Carrying a lower bound's operators from one molecule to another: 7 electrons in 5 orbitals of SF at 2.15 Å

SF, with its nuclei 2.15 Å apart along z. We keep 7 electrons in 5 atom-centred combinations of ROHF/cc-pVTZ orbitals of the doublet, and freeze the other 18. They are 1 = p(S→F), 2 = p(F→S), 3 = px(F), 4 = px(S), 5 = py(S).

Let a_p and b_p remove an up and a down electron from orbital p, and E_pq = a_p†a_q + b_p†b_q. Then H = Σ h_pq E_pq + ½ Σ (pq|rs) (E_pq E_rs − δ_qr E_ps) is defined by these rounded integrals, with h_pq = h_qp and (pq|rs) = (qp|rs) = (rs|pq). Any others are set to zero. That can drop small repulsion integrals, apart from their mean field, which we add to h. With that and the rounding, this H is only a model of the active space. Energies are in millihartree.
h11 = −2596, h22 = −3622, h33 = −3450, h44 = −2408, h55 = −2429, h12 = −115, h34 = −20
(11|11) = 500, (11|22) = 316, (11|33) = 279, (11|44) = 433, (11|55) = 436, (22|22) = 927, (22|33) = 807, (22|44) = 247, (22|55) = 253, (33|33) = 888, (33|44) = 228, (33|55) = 232, (44|44) = 486, (44|55) = 435, (55|55) = 497
(12|12) = 9, (13|13) = 2, (14|14) = 28, (15|15) = 27, (23|23) = 50, (45|45) = 27
(11|12) = 13, (22|12) = −6, (33|12) = −11, (33|34) = −3, (44|34) = −3, (55|34) = −2
(12|34) = 2, (13|14) = 2, (14|23) = 4

E₀ is the lowest energy of this finite-basis H for 7 electrons with total spin 1/2. ⟨H⟩ is linear in the moments γ_pq = ⟨E_pq⟩ and Γ(pq|rs) = ⟨E_pq E_rs⟩ − δ_qr γ_ps, the spin-free one- and two-electron reduced density matrices (RDMs). As H is real, we can take the state to be real, with γ_pq = γ_qp and Γ(pq|rs) = Γ(rs|pq) = Γ(qp|sr). Minimizing ⟨H⟩ over all values of the moments that meet a chosen set of necessary conditions is a semidefinite program, and gives a lower bound (the variational 2-RDM method, or bootstrap).

Our operators are the excitations E_pq, the triplet excitations M_pq = √6 b_p†a_q, the singlet pairs S_pq = b_q a_p + b_p a_q, the triplet pairs T_pq = √6 a_q a_p, the hole pairs S† and T†, and c_p = √2 a_p and c†. The square roots only clear fractions. Averaging a state over all directions of its spin leaves γ and Γ unchanged, so we always do so, for trial states too. Then γ and Γ determine the averages of our operators' products. Normal ordering gives
⟨E_pq†E_rs⟩ = δ_pr γ_qs + Γ(qp|rs)
⟨M_pq†M_rs⟩ = 3δ_pr γ_qs − Γ(qp|rs) − 2Γ(qs|rp)
⟨S_pq†S_rs⟩ = Γ(pr|qs) + Γ(ps|qr)
⟨T_pq†T_rs⟩ = Γ(pr|qs) − Γ(ps|qr)
For holes, add 2δ_pq w_rs + 2δ_rs w_pq − δ_ps w_rq − δ_rq w_ps to each Γ(pq|rs), where w = δ − γ.

The N-representability conditions that we impose are:
- Sum rules, two for the number of electrons and one for the total spin: Σ γ_pp = 7, Σ_r Γ(pq|rr) = 6γ_pq and Σ Γ(pq|qp) = −12.
- Box bounds: 0 ≤ γ_pp ≤ 2, 0 ≤ Γ(pp|qq) ≤ 4, and any other γ is within ±1 and Γ within ±2.
- ⟨A†A⟩ ≥ 0 for each single operator A above.
- The square O†O has ⟨O†O⟩ ≥ 0 for every real combination O of the operators in a chosen basis, so that their moment matrix ⟨A†B⟩ is positive semidefinite. It has a block for each type of operator, and the constant 1 counts as type E. Complete blocks give the P (S, T), Q (S†, T†) and G (E, M) conditions.

This H is small enough to diagonalize, so we do that first. To make a trial state, we take the main kets of the exact lowest state, and optimize and round their amplitudes. This trial state, which we don't normalize, gives an upper bound. In its kets, pq creates the singlet pair a_p†b_q† + a_q†b_p†, pp creates a_p†b_p†, and a lone p creates a_p†.
ψ = 50|22 33 44 5⟩ + 49|12 33 44 5⟩ + 12|11 33 44 5⟩ + 6|15 33 44 2⟩ − 4|11 22 33 5⟩
Its energy is U ≈ −12509.118, and its correlation energy, counted from the determinant of its most occupied natural orbitals, is 43. The orbitals hold 0.66, 1.34, 2.00, 2.00 and 1.00 electrons. By the gap we mean U minus the lower bound, and by a gain or loss a rise or fall of the lower bound. We also solve with complete blocks beforehand, and use that bound and E₀ to judge our progress and decide when to stop.

We start from 25 operators, and add 6 by a quick search that, after each solve, takes the candidate with the highest estimated gain per operator. That gives this basis:
Complete blocks: S†, T†
Block M: M11, M12, M22
Block S: S12, S22, S34
The bound is then −12532.89.

At each step we look for single operators or small groups that would rule out the current minimizer, and shortlist them, mainly by cheap estimates that use ψ. We try each candidate by solving again, and keep the one that raises the bound most per operator. Those that we show or work through are picked afterwards: the winner, and a sample that favours large gains and violations. Choices are made before rounding, and ties or very near ties are broken arbitrarily. Gains, losses and computed bounds follow from the rounded gaps, so a very small gain or loss shows as zero. Moments, matrix entries, weights and other diagnostics are each rounded from unrounded values, so they can disagree in the last digits, or show as zero when small. Numbers are computed in floating point unless they are called proved. Proved bounds are rounded outwards, and the windows between them come from the printed numbers, as do percentages. By the minimizer we mean the optimal moments, taken near their analytic centre if they aren't unique.

The dual solution is a certificate: it writes ⟨H⟩ as the bound plus nonnegative terms, such as weighted squares. A term's slack is its value in ψ, so the slacks add up to the gap and show where the bound, or ψ, falls short. In a tight certificate, an operator's square can therefore have a large weight only if the operator nearly annihilates ψ. A certificate's split into squares isn't unique, so squares that we quote in different places can come from different splits.

Step 1. The gap is 23.77. We try 22 candidates, and show 4.
Slack in each block or other part of the certificate, leaving out any that rounds to zero: single operators 2.0, M 0.4, S 0.7, S† 9.6, T† 11.1.
The off-diagonal moments that lower the minimizer's energy most, relative to ψ, are γ34 = 0.27 (0.00 in ψ; coefficient −40 in ⟨H⟩, counting every term with this moment), Γ(14|41) = −0.95 (−0.66 in ψ; coefficient 28 in ⟨H⟩), Γ(12|21) = 0.13 (0.60 in ψ; coefficient 9 in ⟨H⟩) and Γ(14|32) = −0.32 (0.00 in ψ; coefficient 8 in ⟨H⟩).
Gains from some candidates: E31 and E41 → 0.05; E41 and E42 → 0.52; M44 → 0.81; S11 → 0.55.
A larger group can help where its members can't. So when progress is slow, we may also add many of a block's operators at once, and repeatedly drop those that the certificate needs least. Of the groups along the way that are small enough for one step (never over 14) and keep over 15% of the gain that the pruning starts with, we take the one that gains most per operator. Blocks that are hardly violated or lack fewer than four operators are left out. A dash means that the operators added gain too little to be worth pruning, or that pruning left no such group.
block | lowest eigenvalue if complete | missing operators | gain from all | group left by pruning | its gain | per operator
E | −0.58 | 26 | 17.34 | 1, E21, E22, E33 | 10.94 | 2.74
M | −0.55 | 22 | 1.37 | – | – | –
S | −0.20 | 12 | 1.67 | – | – | –
We keep the constant, E21, E22 and E33.

Step 2. The gap is 12.83. We try 22 candidates.
Off the diagonal, the energy is lowered most by Γ(15|51) = −0.71 (−0.44 in ψ; coefficient 27 in ⟨H⟩), Γ(15|15) = −0.13 (0.00 in ψ; coefficient 27 in ⟨H⟩), Γ(14|14) = −0.16 (−0.06 in ψ; coefficient 28 in ⟨H⟩) and Γ(14|41) = −0.71 (−0.66 in ψ; coefficient 28 in ⟨H⟩).
As a check, we then solve for each operator not yet in block E, with these gains: E11 → 0.00; E12 → 1.26; E13 → 0.00; E14 → 0.00; E15 → 0.00; E23 → 0.00; E24 → 0.00; E25 → 0.00; E31 → 0.00; E32 → 0.00; E34 → 0.51; E35 → 0.00; E41 → 0.00; E42 → 0.00; E43 → 0.06; E44 → 0.06; E45 → 0.00; E51 → 0.00; E52 → 0.00; E53 → 0.00; E54 → 0.00; E55 → 0.04.
And for each not yet in block M: M13 → 0.00; M14 → 0.00; M15 → 0.00; M21 → 0.03; M23 → 0.00; M24 → 0.00; M25 → 0.00; M31 → 0.00; M32 → 0.00; M33 → 0.01; M34 → 0.11; M35 → 0.00; M41 → 0.00; M42 → 0.00; M43 → 0.03; M44 → 0.19; M45 → 0.00; M51 → 0.00; M52 → 0.00; M53 → 0.00; M54 → 0.00; M55 → 1.13.
The best of these is also the best of our candidates. We keep E12, which moves an electron from p(F→S) to p(S→F).

In tables, O combines the new operators, and perhaps some already in the basis, so that its square has a negative average at the minimizer.

Steps 3 to 6, showing only what we keep:
step | gap | add | O | ⟨O†O⟩ | in ψ | gain
3 | 11.57 | M55 | M22 + 0.9 M12 + 0.2 M55 | −0.15 | 0.091 | 1.30
4 | 10.27 | M44 | M22 + 0.9 M12 + 0.3 M44 | −0.13 | 0.037 | 2.07
5 | 8.20 | M21 | M21 − 0.3 M22 | −0.066 | 0.020 | 1.61
6 | 6.59 | E34 | E34 − 0.9 E22 + 0.6 E21 + 0.7 | −0.018 | 0.014 | 0.69

With 9 operators added, the gap is 5.90. We stop here, and accept this gap against the 3.82 that complete blocks would leave. We try removing each operator in turn, and drop S12, S22, S34, S15†, S25†, T15† and T25†, which add little. The gap is then 5.90.

The sum-of-squares certificate for the conditions that we chose, rounded to rational numbers and verified in exact arithmetic, proves E₀ ≥ −12515.02. These are some of its main squares:
weight | operator | slack
151 | S22† − 0.13 S11† + 0.12 S12† + … | 0.01
111 | E22 + 0.88 E33 − 0.53 E21 − 2.77 + … | 0.3
19 | M21 − 0.89 M12 − 0.75 M22 + 0.55 M11 + … | 1.2
2.5 | M12 − 0.9 M11 + 0.26 M22 + 0.21 M44 + … | 0.2
To see why S22† and S11† go together, note that S22†|11 33 44 5⟩ = S11†|22 33 44 5⟩. These kets have amplitudes 12 and 50 in ψ, so they cancel in S22† − 0.24 S11†. Its square averages to 0 in ψ, against 0.083 for S22† alone.
The operator E22 − 1.5 E21 takes an electron from the antibonding combination of p(F→S) and p(S→F), φ2 − 1.5φ1 (where φ_p is orbital p), which holds only 0.11 electrons. So its square averages to only 0.45 in ψ, against 2.1 for E22 alone.
The operator M12 + 1.5 M22 puts an electron into the bonding combination of p(S→F) and p(F→S), φ1 + 1.5φ2, which already holds 1.89 electrons. So its square averages to only 0.38 in ψ, against 2.2 for M12 alone.

With the trial state, we have proved −12515.02 ≤ E₀ ≤ −12509.11, a window of 5.91, or 14% of ψ's correlation energy. Our earlier diagonalization gave E₀ ≈ −12509.31, so the lower bound is off by 5.71 and the upper by 0.20.

The next molecule: The radical FHNO (SMILES O[N]F), with its N–O–H angle set to 180°. It lies in the xy plane. Bond lengths in Å: O–N 1.32. We keep 7 electrons in 5 atom-centred combinations of ROHF/def2-SVP orbitals of the doublet, and freeze the other 18. They are 1 = sp(N→O), 2 = sp(O→N), 3 = p(O), 4 = sp(N), 5 = pz(N). We choose molecules whose active orbitals, when localized, have the same pattern of σ and π bonds, if any. We number each one's orbitals to match the last as well as we can, by their integrals and mean-field density, and carry each operator over by those numbers. H now has these integrals:
h11 = −3888, h22 = −4158, h33 = −3570, h44 = −3683, h55 = −3453, h12 = −487, h13 = 17, h14 = −302, h23 = 35, h24 = −84, h34 = 73
(11|11) = 921, (11|22) = 561, (11|33) = 437, (11|44) = 659, (11|55) = 674, (22|22) = 1010, (22|33) = 760, (22|44) = 379, (22|55) = 455, (33|33) = 757, (33|44) = 324, (33|55) = 390, (44|44) = 786, (44|55) = 631, (55|55) = 652
(12|12) = 16, (13|13) = 7, (14|14) = 65, (15|15) = 51, (23|23) = 72, (24|24) = 9, (25|25) = 6, (34|34) = 3, (35|35) = 6, (45|45) = 102
(11|12) = 10, (11|13) = 5, (11|14) = 66, (11|24) = 10, (11|34) = −8, (22|13) = 3, (22|14) = 61, (22|23) = −6, (22|24) = −47, (22|34) = −7, (33|12) = −6, (33|14) = 44, (33|23) = −10, (33|24) = −36, (33|34) = −2, (44|12) = −23, (44|13) = −13, (44|14) = −27, (44|23) = −8, (44|24) = 33, (44|34) = −2, (55|12) = −12, (55|14) = 23, (55|24) = 12
(12|14) = 13, (12|34) = −3, (13|14) = −2, (13|23) = 2, (13|34) = 2, (14|23) = −7, (14|24) = −13, (14|34) = −8, (15|25) = −4, (15|35) = 2, (15|45) = 35, (23|24) = −2, (23|34) = −4, (35|45) = 5

As before, we first diagonalize H, solve with complete blocks, and make a trial state:
ψ = 100|22 33 44 5⟩ + 93|12 33 44 5⟩ + 57|11 33 44 5⟩ − 5|11 22 33 5⟩ + 4|15 22 33 4⟩ − 3|11 22 44 5⟩ + 3|11 33 45 2⟩ + 3|15 33 44 2⟩
Its energy is U ≈ −16183.457, and its correlation energy, counted from the determinant of its most occupied natural orbitals, is 21. The orbitals hold 0.78, 1.23, 2.00, 2.00 and 1.00 electrons, each rounded separately.

With the same 33 operators, the bound is −16795 and the gap is 612. This is what removing some of them would lose, for the last H and for this one:
operator | loss before | loss now
E34 | 1.31 | 0
M12 | 5.50 | 19
M22 | 5.53 | 8
S14† | 6.22 | 590
S24† | 6.66 | 408
S44† | 109.9 | 626
T23† | 15.59 | 3
T34† | 15.60 | 152
T35† | 2.01 | 2
T45† | 2.01 | 2

Step 1. The gap is 612. We try 34 candidates, and show 9.
Terms with most slack, taking at most one from each block: 167(1 − γ24) has 166; 76(2 − Γ(11|24)) has 151; 70(2 + Γ(15|54)) has 138.
Off the diagonal, the energy is lowered most by γ14 = 1 (0.00 in ψ; coefficient −604 in ⟨H⟩), γ24 = 1 (0.01 in ψ; coefficient −168 in ⟨H⟩), Γ(24|33) = 2.00 (0.01 in ψ; coefficient −72 in ⟨H⟩) and Γ(15|54) = −2 (−0.03 in ψ; coefficient 70 in ⟨H⟩).
add | O | ⟨O†O⟩ | in ψ | gain
E23 | E23 + 0.8 E22 | −1.2 | 2.0 | 6
E42 | E42 + 0.6 E12 − 0.6 E33 | −3.0 | 0.69 | 426
M13 | M55 − 0.9 M13 | −1.3 | 6.0 | 2
M14 | M44 + 0.6 M14 | −2.2 | 1.3 | 141
M31 | M31 − 0.7 M11 − 0.7 M21 | −8.3 | 0.12 | 34
M41 | M41 + 0.8 M21 + 0.7 M11 | −8.9 | 0.07 | 553
S15† | S45† + 0.9 S15† | −4.8 | 0.42 | 201
T25† | T45† + 0.8 T25† | −4.2 | 0.67 | 99
c1†, c2†, c4† | c4† + 0.8 c2† + 0.7 c1† | −3.0 | 0.02 | 372
We keep M41, which moves an electron from sp(N→O) to sp(N) and flips its spin. Since M41 puts an electron into the nearly full sp(N), it nearly annihilates ψ, and its square averages to only 0.0084 there. The new certificate has M41 in the square of M41 + 0.75 M21 − 0.38 M22 + 0.26 M11 + …, with weight 71, and its cross terms with M41 supply 54 of the coefficient 122 of Γ(14|22) in ⟨H⟩.

Step 2. The gap is 58.6. We try 31 candidates, and show 10.
Slack by part: box bounds 34, single operators 1, M 15, S† 8, T† 1.
Terms with most slack: 10(2 + Γ(13|22)) has 20; the square of M41 − 0.38 M22 − 0.3 M55 − 0.23 M12 + … with weight 56 has 14; 4.0(2 + Γ(15|53)) has 8.
(a) The minimizer has Γ(15|53) = −2 (0.00 in ψ; coefficient 4 in ⟨H⟩), γ55 = 1.10, Γ(15|51) = −0.48 and Γ(35|53) = −1.09. For O = E35 + 0.9 E15,
⟨O†O⟩ = [γ55 + Γ(35|53)] + 0.81[γ55 + Γ(15|51)] + 1.8Γ(15|53) = 0.01 + 0.50 − 3.60 = −3.09, against 0.47 in ψ.
Adding E15 and E35 would constrain Γ(15|53), whose box-bound term has slack 8. They gain 7.9, though neither helps alone.
(b) The minimizer has Γ(11|23) = −2 (0.00 in ψ; coefficient 0 in ⟨H⟩) and Γ(13|22) = −2 (0.00 in ψ; coefficient 6 in ⟨H⟩). For A = T12, B = T13 and C = T23,
⟨A†A⟩ = Γ(11|22) − Γ(12|21) = 0.05
⟨A†B⟩ = Γ(11|23) − Γ(12|31) = −3.00, ⟨B†B⟩ = Γ(11|33) − Γ(13|31) = 2.36
⟨A†C⟩ = Γ(12|23) − Γ(13|22) = 2.99, ⟨B†C⟩ = Γ(12|33) − Γ(13|32) = 2.84, ⟨C†C⟩ = Γ(22|33) − Γ(23|32) = 3.65
So O = A + 0.7B − 0.7C has ⟨O†O⟩ = −8.2, against 0.15 in ψ.
Adding T12, T13 and T23 would constrain Γ(13|22) and Γ(11|23), whose box-bound terms have slack 20 + 0 = 20. They gain 23.6.
(c) The minimizer has Γ(13|22) = −2 (0.00 in ψ; coefficient 6 in ⟨H⟩) and Γ(22|23) = −1.00 (0.00 in ψ; coefficient −12 in ⟨H⟩). For A = M32, B = M12 and C = M22,
⟨A†A⟩ = 3γ22 − 2Γ(22|33) − Γ(23|32) = 0.01
⟨A†B⟩ = −Γ(12|23) − 2Γ(13|22) = 3.01, ⟨B†B⟩ = 3γ22 − 2Γ(11|22) − Γ(12|21) = 1.94
⟨A†C⟩ = −3Γ(22|23) = 2.99, ⟨B†C⟩ = −3Γ(12|22) = −1.81, ⟨C†C⟩ = 3γ22 − 3Γ(22|22) = 1.70
So O = A − 0.7B − 0.7C has ⟨O†O⟩ = −8.4, against 0.01 in ψ.
Adding M32 would constrain Γ(13|22), Γ(23|44) and Γ(11|23), whose box-bound terms have slack 20 + 1 + 0 = 21. It gains 25.6.
Gains from other candidates: E11, E13 and E23 → 26.0; E14 → 23.0; E23 → 5.9; E31 → 25.7; M31 → 33.5; M42 → 3.6; T15† → 29.3.
We keep M31, which moves an electron from sp(N→O) to p(O) and flips its spin. Since M31 puts an electron into the nearly full p(O), it nearly annihilates ψ, and its square averages to only 0.0018 there. The new certificate has M31 in the square of M31 + 0.07 M12 − 0.06 M11 − 0.017 M55 + …, with weight 60, and its cross terms with M31 supply all of the coefficient 4 of Γ(15|53) in ⟨H⟩.

Step 3. The gap is 25.06. We try 32 candidates.
Slack by part: single operators 0.7, E 0.4, M 15.0, S† 8.2, T† 0.8.
Terms with most slack: the square of M41 − 0.38 M22 − 0.3 M55 − 0.23 M12 + … with weight 56 has 14; the square of S14† − 0.99 S44† − 0.95 S55† − 0.42 S22† + … with weight 40 has 8.
As a check, we then solve for each operator not yet in block E, with these gains: E11 → 0.89; E13 → 0.24; E14 → 4.36; E15 → 0.00; E23 → 0.24; E24 → 4.11; E25 → 0.00; E31 → 0.25; E32 → 0.15; E35 → 0.00; E41 → 2.45; E42 → 2.59; E43 → 0.11; E44 → 6.38; E45 → 0.00; E51 → 0.00; E52 → 0.00; E53 → 0.00; E54 → 0.00; E55 → 8.40.
And for each not yet in block M: M13 → 0.50; M14 → 4.72; M15 → 0.00; M23 → 0.57; M24 → 5.89; M25 → 0.00; M32 → 0.07; M33 → 0.40; M34 → 0.45; M35 → 0.00; M42 → 3.81; M43 → 0.13; M45 → 0.00; M51 → 0.00; M52 → 0.00; M53 → 0.00; M54 → 0.00.
And for each not yet in block S†: S15† → 12.21; S25† → 0.00.
And for each not yet in block T†: T15† → 7.25; T25† → 0.00.
The best of these is also the best of our candidates. We keep S15†, which puts a singlet pair into sp(N→O) and pz(N). Note that S45†|11 33 45 2⟩ = −2 S15†|12 33 44 5⟩. These kets have amplitudes 3 and 93 in ψ, so they cancel in S45† + 0.065 S15†. Its square averages to 0.00088 in ψ, against 0.0026 for S45† alone. The new certificate has S15† in the square of S45† + 0.12 S15† − 0.11 S35†, with weight 269, and its cross terms with S15† supply 63 of the coefficient 70 of Γ(15|54) in ⟨H⟩.

Step 4. The gap is 12.85. We try 30 candidates, and show 8.
Slack by part: single operators 0.5, E 0.2, M 2.2, S† 9.2, T† 0.8.
Terms with most slack: the square of S14† − 0.63 S55† − 0.58 S44† + 0.44 S12† + … with weight 83 has 8.3.
(a) The minimizer has Γ(14|22) = −0.20 (−0.02 in ψ; coefficient 122 in ⟨H⟩) and Γ(11|22) = 0.594 (0.565 in ψ). For A = M21, B = M11 and C = M24,
⟨A†A⟩ = 3γ11 − 2Γ(11|22) − Γ(12|21) = 0.666
⟨A†B⟩ = −3Γ(11|12) = −1.056, ⟨B†B⟩ = 3γ11 − 3Γ(11|11) = 1.712
⟨A†C⟩ = 3γ14 − Γ(12|24) − 2Γ(14|22) = 0.15, ⟨B†C⟩ = −Γ(11|24) − 2Γ(12|41) = 0.26, ⟨C†C⟩ = 3γ44 − 2Γ(22|44) − Γ(24|42) = 2.26
So O = A + 0.6B − 0.1C has ⟨O†O⟩ = −0.023, against 0.017 in ψ.
Adding M24 gains 3.65.
(b) The minimizer has Γ(12|14) = 0.042 (0.010 in ψ; coefficient 26 in ⟨H⟩) and γ24 = 0.08 (0.01 in ψ; coefficient −168 in ⟨H⟩). For A = M11, B = M12, C = M41 and D = M14,
⟨A†A⟩ = 3γ11 − 3Γ(11|11) = 1.712
⟨A†B⟩ = 3γ12 − 3Γ(11|12) = 1.782, ⟨B†B⟩ = 3γ22 − 2Γ(11|22) − Γ(12|21) = 1.933
⟨A†C⟩ = −3Γ(11|14) = −0.065, ⟨B†C⟩ = −3Γ(12|14) = −0.126, ⟨C†C⟩ = 3γ11 − 2Γ(11|44) − Γ(14|41) = 0.070
⟨A†D⟩ = 3γ14 − 3Γ(11|14) = −0.27, ⟨B†D⟩ = 3γ24 − 2Γ(11|24) − Γ(12|41) = 0.25, ⟨C†D⟩ = −3Γ(14|14) = 0.17, ⟨D†D⟩ = 3γ44 − 2Γ(11|44) − Γ(14|41) = 3.58
So O = A − B − 0.9C + 0.2D has ⟨O†O⟩ = −0.10, against 0.11 in ψ.
Adding M14 gains 4.33.
Gains from other candidates: E15, E51 and E52 → 3.52; E41 → 1.55; E51 and E52 → 1.99; M42 → 1.55; S11, S12 and S55 → 3.23; T15† → 2.59.
We keep M14, which moves an electron from sp(N) to sp(N→O) and flips its spin.

Steps 5 to 7, showing only what we keep:
step | gap | add | O | ⟨O†O⟩ | in ψ | gain
5 | 8.52 | T15† | T45† − 0.1 T15† | −0.023 | 0.015 | 1.60
6 | 6.92 | S11, S12, S55 | S55 + 0.9 S11 − 0.6 S12 | −0.53 | 0.008 | 2.40
7 | 4.52 | E51, E52 | E51 − 0.7 E52 | −0.054 | 0.019 | 0.48

With 10 operators added, the gap is 4.04. We stop here to keep the program small. We try removing each operator in turn, and drop E34 and S35†, which add little. The gap is then 4.10.

The sum-of-squares certificate for the conditions that we chose, rounded to rational numbers and verified in exact arithmetic, proves E₀ ≥ −16187.56. These are some of its main squares:
weight | operator | slack
163 | M21 + 0.59 M11 − 0.43 M22 − 0.35 M12 + … | 0.34
71 | M12 − 0.6 M11 + 0.48 M22 + 0.41 M41 + … | 0.42
63 | E22 + 0.71 E33 − 0.54 E21 − 2.42 + … | 0.11
15 | E51 − 0.72 E52 | 0.28
The operator M21 + 0.8 M11 puts an electron into the bonding combination of sp(O→N) and sp(N→O), φ2 + 0.8φ1, which already holds 1.98 electrons. So its square averages to only 0.056 in ψ, against 0.65 for M21 alone.

With the trial state, we have proved −16187.56 ≤ E₀ ≤ −16183.45, a window of 4.11, or 20% of ψ's correlation energy. Our earlier diagonalization gave E₀ ≈ −16183.57, so the lower bound is off by 3.99 and the upper by 0.12.

The next molecule: The radical C₂H₅N₂O (SMILES OCC1[N]N1, with its heavy atoms numbered from the left). Bond lengths in Å: N4–N5 1.34. We keep 7 electrons in 5 atom-centred combinations of ROHF/6-31G orbitals of the doublet, and freeze the other 32. They are 1 = sp(N4→N5), 2 = sp(N5→N4), 3 = sp(N5), 4 = sp(N4), 5 = p(N4). H now has these integrals:
h11 = −3835, h22 = −3559, h33 = −3160, h44 = −3577, h55 = −3373, h12 = −507, h13 = 2, h14 = −265, h15 = 52, h23 = −229, h24 = −63, h25 = 59, h34 = 32, h35 = 93, h45 = 19
(11|11) = 909, (11|22) = 527, (11|33) = 374, (11|44) = 663, (11|55) = 679, (22|22) = 908, (22|33) = 662, (22|44) = 358, (22|55) = 401, (33|33) = 771, (33|44) = 280, (33|55) = 316, (44|44) = 766, (44|55) = 634, (55|55) = 670
(12|12) = 14, (13|13) = 5, (14|14) = 74, (15|15) = 56, (23|23) = 62, (24|24) = 8, (45|45) = 103
(11|12) = 13, (11|13) = −34, (11|14) = 64, (11|15) = −7, (11|23) = 33, (11|24) = 9, (11|25) = −8, (11|34) = −7, (22|12) = 14, (22|13) = 4, (22|14) = 52, (22|15) = −7, (22|23) = 44, (22|24) = −48, (22|25) = −7, (22|34) = −6, (22|35) = −5, (33|12) = −7, (33|13) = 20, (33|14) = 33, (33|15) = −13, (33|23) = 25, (33|24) = −34, (33|25) = −4, (33|34) = −6, (33|45) = −8, (44|12) = −13, (44|13) = −22, (44|14) = −24, (44|15) = 3, (44|23) = 21, (44|24) = 33, (44|25) = −5, (44|35) = 10, (44|45) = 3, (55|12) = −3, (55|13) = −23, (55|14) = 18, (55|15) = −7, (55|23) = 22, (55|24) = 15, (55|25) = −6, (55|34) = −5, (55|35) = 7, (55|45) = −9
(12|14) = 13, (12|23) = 7, (13|15) = −3, (13|23) = −4, (13|45) = −4, (14|23) = 5, (14|24) = −10, (14|34) = −3, (14|35) = −3, (14|45) = 4, (15|23) = −10, (15|35) = −3, (15|45) = 36, (23|25) = −6, (23|34) = −5, (23|45) = −8, (25|45) = 5, (34|45) = 4, (35|45) = −3

As before, we first diagonalize H, solve with complete blocks, and make a trial state:
ψ = 100|12 33 44 5⟩ + 82|22 33 44 5⟩ + 80|11 33 44 5⟩ + 44|22 44 55 3⟩ + 37|12 44 55 3⟩ + 22|11 44 55 3⟩ − 5|11 22 33 5⟩ + 5|15 33 44 2⟩ − 4|11 22 44 5⟩ − 4|11 24 55 3⟩ + 4|15 22 33 4⟩ − 3|11 22 55 3⟩ + 3|11 33 45 2⟩ + 3|14 22 55 3⟩ − 2|13 22 44 5⟩ − 2|33 44 55 1⟩ − 2|33 44 55 2⟩ − |11 23 44 5⟩ − |11 23 55 4⟩ − |11 44 55 2⟩ + |13 22 55 4⟩ + |22 33 44 1⟩ + |22 33 45 1⟩
Its energy is U ≈ −15151.953, and its correlation energy, counted from the determinant of its most occupied natural orbitals, is 31. The orbitals hold 0.96, 1.05, 1.86, 2.00 and 1.14 electrons, each rounded separately.

With the same 41 operators, the bound is −15703 and the gap is 551. This is what removing some of them would lose, for the last H and for this one:
operator | loss before | loss now
E51 | 0.51 | 45
E52 | 0.51 | 11
M11 | 12.66 | 26
M21 | 351 | 415
S12 | 2.16 | 1
S55† | 398 | 415
T23† | 228.3 | 185

Step 1. The gap is 551. We try 50 candidates, and show 12.
(a) The minimizer has Γ(22|35) = 2 (−0.39 in ψ; coefficient −10 in ⟨H⟩) and Γ(33|35) = −2 (−0.34 in ψ; coefficient 0 in ⟨H⟩). For A = E35, B = E22 and C = E33,
⟨A†A⟩ = γ55 + Γ(35|53) = 0.02
⟨A†B⟩ = Γ(22|35) = 2, ⟨B†B⟩ = γ22 + Γ(22|22) = 1.36
⟨A†C⟩ = γ35 + Γ(33|35) = −3, ⟨B†C⟩ = Γ(22|33) = 1.94, ⟨C†C⟩ = γ33 + Γ(33|33) = 3.94
So O = A − 0.7B + 0.6C has ⟨O†O⟩ = −5.9, against 0.29 in ψ.
Adding E35 would constrain γ35, Γ(33|35) and Γ(22|35), whose box-bound terms have slack 106 + 15 + 3 = 124. It gains 218.
(b) The minimizer has Γ(25|54) = −2 (0.03 in ψ; coefficient 10 in ⟨H⟩) and Γ(23|54) = 2 (−0.01 in ψ; coefficient −16 in ⟨H⟩). For A = E52, B = E32, C = E54 and D = E23,
⟨A†A⟩ = γ22 + Γ(25|52) = 0.52
⟨A†B⟩ = Γ(23|52) = 2, ⟨B†B⟩ = γ22 + Γ(23|32) = 0.02
⟨A†C⟩ = γ24 + Γ(25|54) = −1.99, ⟨B†C⟩ = Γ(23|54) = 2, ⟨C†C⟩ = γ44 + Γ(45|54) = 0.96
⟨A†D⟩ = Γ(23|25) = 2, ⟨B†D⟩ = Γ(23|23) = −0.05, ⟨C†D⟩ = Γ(23|45) = 2, ⟨D†D⟩ = γ33 + Γ(23|32) = 1.01
So O = A − 0.9B + 0.9C − 0.7D has ⟨O†O⟩ = −14, against 1.4 in ψ.
Adding E23, E32 and E54 would constrain Γ(15|32), Γ(23|54), Γ(23|45), Γ(23|25) and 4 more, whose box-bound terms have slack 36 + 32 + 32 + 24 + 66 = 190. They gain 227, and separately they gain 59, 65 and 47.
Gains from other candidates: E23 → 59; E43 → 48; M24 → 19; M35 → 93; M51 → 201; M52 → 11; S15 → 9; S35 → 85; S35† → 201; T25† → 64.
We keep E35, which moves an electron from p(N4) to sp(N5). Note that E35|12 44 55 3⟩ = −|12 33 44 5⟩. These kets have amplitudes 37 and 100 in ψ, so they cancel in E35 + 0.37. Its square averages to 0.028 in ψ, against 0.14 for E35 alone. The new certificate has E35 in the square of E35 + 0.19 E51 − 0.12 E12 + 0.75 + …, with weight 178.

Step 2. The gap is 333. We try 45 candidates, and show 10.
(a) The minimizer has Γ(11|25) = −0.52 (0.00 in ψ; coefficient −16 in ⟨H⟩) and Γ(12|15) = −0.33 (0.00 in ψ; coefficient 0 in ⟨H⟩). For A = M12, B = M21 and C = M51,
⟨A†A⟩ = 3γ22 − 2Γ(11|22) − Γ(12|21) = 1.24
⟨A†B⟩ = −3Γ(12|12) = −1.10, ⟨B†B⟩ = 3γ11 − 2Γ(11|22) − Γ(12|21) = 1.04
⟨A†C⟩ = −3Γ(12|15) = 1.00, ⟨B†C⟩ = −2Γ(11|25) − Γ(12|51) = 0.93, ⟨C†C⟩ = 3γ11 − 2Γ(11|55) − Γ(15|51) = 1.28
So O = A + B − 0.9C has ⟨O†O⟩ = −2.4, against 1.2 in ψ.
Adding M51 gains 29.
(b) The minimizer has Γ(15|43) = 2 (0.00 in ψ; coefficient 0 in ⟨H⟩) and Γ(13|45) = 2 (0.00 in ψ; coefficient −8 in ⟨H⟩). For A = S35†, B = S14† and C = S34†,
⟨A†A⟩ = 2 − γ33 − γ55 + Γ(33|55) + Γ(35|53) = 0.00
⟨A†B⟩ = Γ(13|45) + Γ(15|43) = 4, ⟨B†B⟩ = 2 − γ11 − γ44 + Γ(11|44) + Γ(14|41) = 0.01
⟨A†C⟩ = −γ45 + Γ(33|45) + Γ(34|53) = 4, ⟨B†C⟩ = −γ13 + Γ(13|44) + Γ(14|43) = 0.00, ⟨C†C⟩ = 2 − γ33 − γ44 + Γ(33|44) + Γ(34|43) = 0.00
So O = A − 0.7B − 0.7C has ⟨O†O⟩ = −11, against less than 0.1 in ψ.
Adding S35† would constrain Γ(15|23), Γ(25|43), Γ(23|25), Γ(34|54) and 6 more, whose box-bound terms have slack 37 + 31 + 24 + 16 + 38 = 146. It gains 180.
Gains from other candidates: E13 → 47; E31 → 15; E32 → 67; E54 → 46; M35 → 58; M45 → 17; S35 → 43; S25† → 80.
We keep S35†, which puts a singlet pair into sp(N5) and p(N4).

Step 3. The gap is 152.5. We try 50 candidates, and show 9.
Off the diagonal, the energy is lowered most by γ23 = 0.09 (0.01 in ψ; coefficient −458 in ⟨H⟩), Γ(15|32) = 2 (0.19 in ψ; coefficient −20 in ⟨H⟩) and γ25 = −0.29 (0.01 in ψ; coefficient 118 in ⟨H⟩).
add | O | ⟨O†O⟩ | in ψ | gain
E32 | E32 − 0.9 E51 | −3.2 | 0.07 | 66.2
E32, E54 | E32 − 0.9 E52 − 0.9 E54 | −9.2 | 0.86 | 118.6
E45 | E45 − 0.4 E33 | −1.0 | 0.58 | 6.0
E55 | E51 − 0.9 E52 + 0.8 E55 − 0.8 | −0.57 | 0.11 | 6.3
M35 | M35 + 0.9 M21 | −5.1 | 1.3 | 58.0
M45 | M45 + 0.7 M55 | −2.8 | 1.3 | 5.2
S23, S25, S45 | S25 + 0.7 S45 − 0.6 S23 | −3.2 | 1.8 | 35.3
S25† | S25† − 0.8 S34† + 0.8 S45† | −5.9 | 0.46 | 89.3
T25† | T24† + 0.8 T25† | −3.9 | 0.79 | 88.5
We keep S25†, which puts a singlet pair into sp(N5→N4) and p(N4). The operator S25† + S15† puts an electron into the bonding combination of sp(N5→N4) and sp(N4→N5), φ2 + φ1, which already holds 1.98 electrons. So its square averages to only 0.017 in ψ, against 0.47 for S25† alone. The new certificate has S25† in the square of S13† − 0.93 S15† + 0.75 S55† − 0.54 S25† + …, with weight 19, and its cross terms with S25† supply all of the coefficient −20 of Γ(15|32) in ⟨H⟩.

Steps 4 to 10, showing only what we keep:
step | gap | add | O | ⟨O†O⟩ | in ψ | gain
4 | 63.2 | T25† | T24† + 0.9 T25† | −6.4 | 1.0 | 50.5
5 | 12.69 | E13 | E22 − 0.43 E21 + 0.4 E12 + 0.28 E33 + 0.1 E13 − 1.5 | −0.0077 | 0.011 | 2.10
6 | 10.59 | E11 | E11 + 0.74 E21 − 0.5 E22 − 0.48 E12 − 0.39 E33 | −0.0073 | 0.0071 | 1.87
7 | 8.72 | E24 | E35 + 0.5 E22 + 0.5 E33 + 0.3 E12 − 0.1 E24 − 1.4 | −0.0014 | 0.0069 | 1.48
8 | 7.24 | E41 | E41 − 0.8 E51 + 0.7 E52 | −0.023 | 0.016 | 1.04
9 | 6.20 | S35 | S11 − 0.8 S12 + 0.8 S55 + 0.6 S35 | −0.18 | 0.11 | 0.55
10 | 5.65 | M42 | M41 − M42 − 0.1 M14 | −0.0066 | 0.012 | 0.41

With 10 operators added, the gap is 5.24. We stop here to keep the program small. We try removing each operator in turn, but drop none.

The sum-of-squares certificate for the conditions that we chose, rounded to rational numbers and verified in exact arithmetic, proves E₀ ≥ −15157.19. These are some of its main squares:
weight | operator | slack
356 | E22 + 0.54 E12 − 0.5 E21 − 1.66 + … | 0.6
162 | S14† − 0.46 S24† + 0.42 S11† + 0.28 S12† + … | 0.1
60 | M11 − 0.71 M12 + 0.59 M21 + 0.31 M44 + … | 0.6
36 | M22 − 0.76 M21 + 0.46 M12 + 0.24 M44 + … | 0.3

With the trial state, we have proved −15157.19 ≤ E₀ ≤ −15151.95, a window of 5.24, or 17% of ψ's correlation energy. Our earlier diagonalization gave E₀ ≈ −15152.33, so the lower bound is off by 4.86 and the upper by 0.38.

Here is a summary, with the gap that each H has if we give it the final basis, or complete blocks:
molecule | gap at first | added | dropped | kept | gap then | with the final basis | with complete blocks
1 | 23.77 | 9 | 7 | 33 | 5.90 | 5.80 | 3.82
2 | 612 | 10 | 2 | 41 | 4.10 | 2.514 | 1.535
3 | 551 | 10 | 0 | 51 | 5.24 | 5.24 | 2.417